Which solvable potential comes closest to a power-law potential in five dimensions?

In the continuum in five dimensions, H = −∇² + V(r) (ħ = 1, mass ½), with V(r) = r^(5/3). With n radial nodes, bound the levels (n = 1, ℓ = 0), (n = 0, ℓ = 2), (n = 1, ℓ = 1) and (n = 2, ℓ = 0) by pointwise comparison with solvable potentials. Errors, in brackets, are relative to the kinetic energy.

Bounds are rounded outwards (lower ones down, upper ones up). Errors and the gap come from the printed numbers.

Let U be V plus the centrifugal term. If U − W ≥ c everywhere, min–max puts each level above c plus W's level, and U − W ≤ c puts it below. Each c is proved in interval arithmetic, for rounded parameters. Only some of the forms tried are listed. On each side the last is the best, leaving aside any that barely improves on a simpler one. Errors are measured from the middle of the node count's interval.

For n = 1, ℓ = 0, U = r^(5/3) + 2/r², and a validated node count gives 7.6524 < E < 7.6525, with a kinetic energy near 3.48.
- The Coulomb form, W = s(s − 1)/r² − b/r, has the level −b²/(2n + 2s)². With s = 2 and b = 9.46: W = 2/r² − 9.46/r and U − W ≥ 7.893, tightest at r ≈ 1.9. Adding −(9.46/6)² ≈ −2.486 gives E ≥ 5.40 (65%).
- The Pöschl–Teller form, W = α²s(s − 1)/sinh²(αr) − α²b(b + 1) sech²(αr), has the level −α²(b − s − 2n)² if b > s + 2n. With α = 0.15, s = 1.97 and b = 37.9: W = 0.04299525/sinh²(0.15r) − 33.171975 sech²(0.15r) and U − W ≥ 33.5311, tightest at r ≈ 3.0. Adding −(0.15·33.93)² ≈ −25.9030 gives E ≥ 7.628 (0.70%).
- From below, the search found no gain from moving s away from 2 in the Coulomb form.
- The oscillator form, W = s(s − 1)/r² + b²r², has the level b(4n + 2s + 1). With s = 2 and b = 0.791: W = 2/r² + 0.625681r² and U − W ≤ 0.699, tightest at r ≈ 2.4. Adding 0.791·9 ≈ 7.119 gives E ≤ 7.82 (4.8%).
- From above, the search found no gain from moving s away from 2 in the oscillator form.
The gap is 5.5%. This is how far the two best curves lie from U:
r | 0.58 | 1 | 2.5 | 3.1 | 3.8
probability inside r | 2% | 15% | 51% | 83% | 98%
Pöschl–Teller, below | 0.074 | 0.009 | 0.014 | 0.002 | 0.104
oscillator, above | 0.506 | 0.325 | 0.004 | 0.121 | 0.480

For n = 0, ℓ = 2, U = r^(5/3) + 12/r², and a validated node count gives 7.75232 < E < 7.75233, with a kinetic energy near 3.52.
- Coulomb, with s = 4 and b = 14.3: W = 12/r² − 14.3/r and U − W ≥ 10.218, tightest at r ≈ 2.2. Adding −(14.3/8)² ≈ −3.195 gives E ≥ 7.02 (21%).
- Pöschl–Teller, with α = 0.13, s = 3.95 and b = 48.9: W = 0.19692725/sinh²(0.13r) − 41.237859 sech²(0.13r) and U − W ≥ 41.89305, tightest at r ≈ 1.6 and 2.9. Adding −(0.13·44.95)² ≈ −34.14649 gives E ≥ 7.7465 (0.17%).
- Oscillator, with s = 4 and b = 0.789: W = 12/r² + 0.622521r² and U − W ≤ 0.7165, tightest at r ≈ 2.4. Adding 0.789·9 ≈ 7.1010 gives E ≤ 7.818 (1.9%).
- The trigonometric Rosen–Morse form, W = s(s − 1)α²/sin²(αr) − bα cot(αr), has the level −b²/(2n + 2s)² + α²(n + s)² inside a wall at π/α. With α = 0.48, s = 5.2 and b = 13.8: W = 5.031936/sin²(0.48r) − 6.624 cot(0.48r) and U − W ≤ 3.3261, tightest at r ≈ 1.8 and 3.0. Adding 2.496² − (13.8/10.4)² ≈ 4.4693 gives E ≤ 7.796 (1.2%).

For n = 1, ℓ = 1, U = r^(5/3) + 6/r², and a validated node count gives 9.2117 < E < 9.2118, with a kinetic energy near 4.19.
- Coulomb, with s = 3 and b = 14.4: W = 6/r² − 14.4/r and U − W ≥ 10.263, tightest at r ≈ 2.2. Adding −(14.4/8)² ≈ −3.240 gives E ≥ 7.02 (52%).
- Pöschl–Teller, with α = 0.13, s = 2.95 and b = 49.1: W = 0.09721725/sinh²(0.13r) − 41.572479 sech²(0.13r) and U − W ≥ 42.1345, tightest at r ≈ 1.3. Adding −(0.13·44.15)² ≈ −32.9419 gives E ≥ 9.192 (0.47%).
- Oscillator, with s = 3 and b = 0.776: W = 6/r² + 0.602176r² and U − W ≤ 0.846, tightest at r ≈ 2.6. Adding 0.776·11 ≈ 8.536 gives E ≤ 9.39 (4.3%).
- Trigonometric Rosen–Morse, with α = 0.52, s = 3.98 and b = 10.6: W = 3.20705216/sin²(0.52r) − 5.512 cot(0.52r) and U − W ≤ 3.786, tightest at r ≈ 1.2 and 3.2. Adding 2.5896² − (10.6/9.96)² ≈ 5.573 gives E ≤ 9.36 (3.5%).

For n = 2, ℓ = 0, U = r^(5/3) + 2/r², and a validated node count gives 10.6709 < E < 10.6710, with a kinetic energy near 4.85.
- Pöschl–Teller, with α = 0.13, s = 1.97 and b = 49.6: W = 0.03229421/sinh²(0.13r) − 42.414944 sech²(0.13r) and U − W ≥ 42.7979, tightest at r ≈ 0.84. Adding −(0.13·43.63)² ≈ −32.1704 gives E ≥ 10.627 (0.91%).
- Trigonometric Rosen–Morse, with α = 0.54, s = 2.97 and b = 9.04: W = 1.70612244/sin²(0.54r) − 4.8816 cot(0.54r) and U − W ≤ 4.732, tightest at r ≈ 0.90 and 3.6. Adding 2.6838² − (9.04/9.94)² ≈ 6.376 gives E ≤ 11.11 (9.1%).
- Oscillator, with s = 2 and b = 0.763: W = 2/r² + 0.582169r² and U − W ≤ 1.002, tightest at r ≈ 2.9. Adding 0.763·13 ≈ 9.919 gives E ≤ 10.93 (5.3%).

By these comparisons, the step from (n = 1, ℓ = 0) up to (n = 0, ℓ = 2) is between −0.08 and 0.17, which leaves their order open.